Gap between bands −2 and −1 in the continuum model of graphene twisted by 2°, with a sublattice mass

Write wave vectors in the basis of two unit moiré reciprocal vectors, the second 60° anticlockwise of the first, so that G has integer entries and K = (1/3, 1/3). In one valley and in meV, layer 1 has 600 σ·p + 15 σz with p = k + G + K, and layer 2 has 600 σ·p with p = k + G − K. Tunnelling from 2 to 1 is T = Σ (70 + 110 σ·n) exp(iq·r), over q = (−1/3, −1/3), (2/3, −1/3), (−1/3, 2/3), where n is q's direction turned anticlockwise by 90°. Number the bands in order as …, −1, 1, …, continuing from the bare cones. Bound Δ = min E₋₁(k) − max E₋₂(k).

Bounds, including those on ‖W‖ and |k| below, are rounded outwards (lower ones down, upper ones up). Percentages and bounds on Δ come from the printed numbers.

T is 70 times one sum of three phases on its diagonal, and 110 times two others off it, and the three sums' squared sizes add up to 9. So W, which is all of H but the kinetic term, has ‖W‖ ≤ 3√(70² + 110²) + 15 ≤ 407.

H has no lowest level, so a truncated matrix A gives no bound by itself. In the window |E| < 340, and for |k| ≤ 0.578, an omitted wave keeps a margin d = 600(|G ± K| − 0.578) − 407 − 340. If every d is positive, the omitted block of H − E has an inverse between ±1/d, even while W is being switched on. So by the Schur complement, with N states kept, bands −2 and −1 lie between levels N/2 − 1 and N/2 of A − R and the same levels of A + R, where R = Σ W|p⟩⟨p|W/d over the omitted states. A bound counts only if it falls inside the window. Where a coarse search puts the edges:

states | least d | E₋₂ at (1/6, 0), in A | certified | E₋₁ at Γ, in A | certified
24 | 600(√(7/3) − 0.578) − 747 ≈ −177 | −181.26 | no bound | −138.33 | no bound
48 | 600(√(13/3) − 0.578) − 747 ≈ 155 | −180.73 | [−181.2, −180.1] | −137.85 | [−138.4, −137.2]
108 | 600(√(25/3) − 0.578) − 747 ≈ 638 | −180.719 | [−180.720, −180.718] | −137.844 | [−137.844, −137.843]

In A, E₋₂ is too low with 24 or 48 states, and E₋₁ is too low with 24 or 48 states. Threefold rotations leave 1/3 of the zone, a polygon with corners Γ = (0, 0), M′ = (1/2, −1/2), M = (0, 1/2), K′ = (2/3, −1/3) and K = (1/3, 1/3).

k | bare cones | E₋₂ | E₋₁
Γ | −346, −346 | [−198.4, −198.3] | [−137.9, −137.8]
M′ | −173, −173 | [−237.7, −237.6] | [−59.1, −59.0]
K | −346, 0 | [−289.2, −289.1] | [−2.0, −1.9]
K′ | −346, 0 | [−289.0, −288.9] | [−9.9, −9.8]

A is affine in k. On a triangle, the top Ritz value of A + R in the centre's states up to band −2 is convex, and so greatest at a corner. Six triangles give E₋₂ ≤ −143.8:

corners | top Ritz value there
Γ, M, (1/6, 1/6) | −149.9, −220.3, −214.9
Γ, (1/3, −1/6), K | −150.2, −143.8, −238.4
Γ, M′, (1/3, −1/6) | −149.9, −220.3, −214.7
(1/6, 1/6), M, K | −213.5, −220.7, −275.9
(1/3, −1/6), M′, K′ | −213.3, −220.6, −275.6
(1/3, −1/6), K′, K | −181.4, −261.5, −181.1

For E₋₁, add to A − R a large multiple of the projector on the centre's states up to band −2. By its rank, the least eigenvalue is still at most the level that bounds E₋₁. That is concave, and so least at a corner. Six triangles give E₋₁ ≥ −171.0:

corners | least eigenvalue there
Γ, M, (1/6, 1/6) | −171.0, −74.5, −78.8
Γ, (1/3, −1/6), K | −169.8, −139.9, −72.7
Γ, M′, (1/3, −1/6) | −170.9, −74.6, −79.2
(1/6, 1/6), M, K | −79.2, −76.3, −17.5
(1/3, −1/6), M′, K′ | −79.5, −76.4, −23.9
(1/3, −1/6), K′, K | −95.5, −48.5, −123.5

Conversely, E₋₂ ≥ −180.414 at (3/16, 0), found by the bisection below, and E₋₁ ≤ −137.843 at Γ, so Δ ≤ 42.571. The slack is the distance to that, as a share of its size. Now bisect the worst cell repeatedly, each half keeping its parent's bound if that is better.

triangles | max E₋₂ ≤ | min E₋₁ ≥ | Δ ≥ | slack | time
6 + 6 | −143.8 | −171.0 | −27.2 | 164% | 0.2 s
24 + 24 | −175.2 | −142.4 | 32.8 | 23% | 0.9 s
100 + 100 | −180.370 | −137.844 | 42.526 | 0.11% | 4.3 s

So 42.526 ≤ Δ ≤ 42.571 meV. Discarding the cells whose bounds rule them out puts the maximum within 0.037 of (3/16, 0) and the minimum within 0.0023 of Γ, up to symmetry, so the gap is indirect.